An acceptor in a spherical valence band without spin–orbit coupling in an exchange field

The Luttinger parameters are γ₁ = 1 and γ₂ = γ₃ = 0.2. With spin-1 matrices J, in effective atomic units, H = 0.9p² − 0.6(p·J)² − 0.05J_z − 1/r. Enclose E, the lowest level with F_z = L_z + J_z = 0 and even parity, in the 3D continuum.

Bounds are rounded outwards (lower ones down, upper ones up). Gaps and percentages come from the printed numbers.

The bands' inverse masses are 0.6 and 1.8. At p = 0 the states J_z = 1, 0, −1 have energies −0.05, 0 and 0.05, so the lowest edge is E₀ = −0.05. The kinetic energy is ½p·Gp for a 9×9 matrix G, whose symmetric choice has eigenvalues 0 (×3), 1.2 (×5) and 3. The momenta commute, so 0.6iε_abc J_c can be added to G_ab for free, which makes them 0.6 (×8) and 4.2.

The kinetic energy is at least 0.3p², and the sector's lowest Coulomb level has n = 1, so E ≥ −1/(2·0.6·1²) − 0.05 ≥ −0.8834. From above, the trial function e^(−λr) with nℓ, m, spin = 1s, 0, 0 has ⟨H⟩ = 0.5λ² − λ, and λ = 1 gives E ≤ −0.5.

To prove E ≥ ε, show that H − ε has no negative eigenvalue. For a share t of the kinetic energy, write H − ε = [t(p² + λ²)/2 − 1/r] + W. The bracket is diagonal in the Sturmians, which are Coulomb functions with the common exponent λ and ⟨1/r⟩ = 1. Its entries are tλn − 1, with n = radial nodes + ℓ + 1, so only the first few are negative. W is a sum of squares ‖Xψ‖². Projecting each Xψ on a few Sturmians can only lower it, and leaves a finite matrix (Bazley–Fox).

Take t = 0.59, λ = 1.5 and ε = −0.7138, so that W = ½p·(G − 0.59)p + diag(0.00005, 0.05005, 0.10005). Drop the last term, which is positive. Let c₁ to c₁₀ be ψ's coefficients on (nℓ, m, spin) = (1s, 0, 0), (2s, 0, 0), (3s, 0, 0), (3d, 1, −1), (3d, 0, 0), (3d, −1, 1), (4s, 0, 0), (4d, 1, −1), (4d, 0, 0), (4d, −1, 1). The bracket is nonnegative on all others, and on these it gives
  −0.115c₁² + 0.77c₂² + 1.655c₃² + 1.655c₄² + 1.655c₅² + 1.655c₆² + 2.54c₇² + 2.54c₈² + 2.54c₉² + 2.54c₁₀².
Projected on n ≤ 3, the term in p·(G − t)p adds
  0.2768(c₁ + (√2/3)c₂ − (√3/3)c₃ + (40√2/41)c₄ − (80√6/123)c₅ + (40√2/41)c₆ − (1/3)c₇ + (40√3/123)c₈ − (80/123)c₉ + (40√3/123)c₁₀)²
  + 0.3075(c₂ − (√2/2)c₇ + (20√6/41)c₈ − (40√2/41)c₉ + (20√6/41)c₁₀)²
  + 0.02217(c₄ − (40√3/101)c₅ + (60/101)c₆ + (√6/6)c₈ − (20√2/101)c₉ + (10√6/101)c₁₀)²
  + 0.01613(c₅ − 0.3828c₆ + (√6/6)c₉ − 0.1563c₁₀)²
  + 0.01198(c₆ + (√6/6)c₁₀)²
  + 0.01848(c₈ − (40√3/101)c₉ + (60/101)c₁₀)²
  + 0.01344(c₉ − 0.3828c₁₀)²
  + 0.009986(c₁₀)².
The sum has the diagonal 0.162, 1.14, 1.75, 2.20, 2.38, 2.20, 2.72, 3.09, 3.27, 3.09. Eliminating c₁₀ down to c₁ gives the pivots 3.09, 3.14, 2.91, 2.65, 2.16, 2.18, 1.96, 1.70, 0.970, 0.012. With no negative pivots, E ≥ −0.7138.

Now every square is projected on n ≤ N + 1 and ℓ ≤ max ℓ + 1. The upper bound is Rayleigh–Ritz's on n ≤ N, with its own λ, and both are checked in interval arithmetic.
N | max ℓ | functions | λ | t | lower | upper | gap/binding | seconds, given λ
1 | 0 | 1 | 1.4 | 0.598 | −0.667 | −0.50 | 0.29 | 0.2
2 | 1 | 2 | 1.4 | 0.598 | −0.650 | −0.50 | 0.26 | 0.09
3 | 2 | 6 | 1.4 | 0.598 | −0.6410 | −0.6265 | 0.025 | 0.09
5 | 4 | 17 | 1.4 | 0.59 | −0.6371 | −0.6329 | 0.0072 | 0.1
7 | 5 | 31 | 1.4 | 0.59 | −0.6356 | −0.63387 | 0.0030 | 0.1
10 | 6 | 64 | 1.4 | 0.59 | −0.63484 | −0.63417 | 0.0011 | 0.1
14 | 7 | 104 | 1.4 | 0.59 | −0.63453 | −0.634268 | 4.5e-4 | 0.1
20 | 8 | 200 | 1.4 | 0.59 | −0.634382 | −0.634288 | 1.6e-4 | 0.2
28 | 10 | 358 | 1.4 | 0.59 | −0.634329 | −0.634292 | 6.3e-5 | 0.5
40 | 13 | 634 | 1.4 | 0.59 | −0.634306 | −0.634292 | 2.4e-5 | 1
The binding energy obeys 0.584292 ≤ E₀ − E ≤ 0.584306, and relative gaps use its lower end. The earlier lower bounds fall short of the best upper one by 43% (heaviest mass) and 14% (the worked projection).

Keeping only the lowest angular momenta, at N = 20 and the same λ, with t searched afresh:
max ℓ | its weight in ψ at N = 40 (uncertified) | lower | upper
0 | 0.9200 | −0.639 | −0.49
2 | 0.0799 | −0.634382 | −0.634288
4 | 2.5e-8 | −0.634382 | −0.634288
6 | <1e-12 | −0.634382 | −0.634288

The best Ritz function's moments (uncertified), with the first trial's in brackets, are ⟨1/r⟩ ≈ 1.27 (1.00), ⟨r⟩ ≈ 1.22 (1.50), ⟨p²⟩ ≈ 1.87 (1.00), ⟨J_z⟩ ≈ 0.00631 (0) and ⟨J_z²⟩ ≈ 0.0482 (0).

Other levels, bounded the same way:
sector | level | lower | upper | level − E ≥ | ≤
F_z = 1, even | 1 | −0.67860 | −0.67855 | −0.04431 | −0.04424
F_z = 1, odd | 1 | −0.24148 | −0.24146 | 0.39281 | 0.39285
F_z = 0, odd | 1 | −0.22487 | −0.22486 | 0.40942 | 0.40945

Varying the coefficient of −J_z:
coefficient of −J_z | E₀ | binding at least | at most
0 | 0 | 0.63413 | 0.63418
0.025 | −0.025 | 0.60917 | 0.60922
0.05 | −0.05 | 0.58429 | 0.58431
0.1 | −0.1 | 0.53477 | 0.53482
0.2 | −0.2 | 0.43679 | 0.43685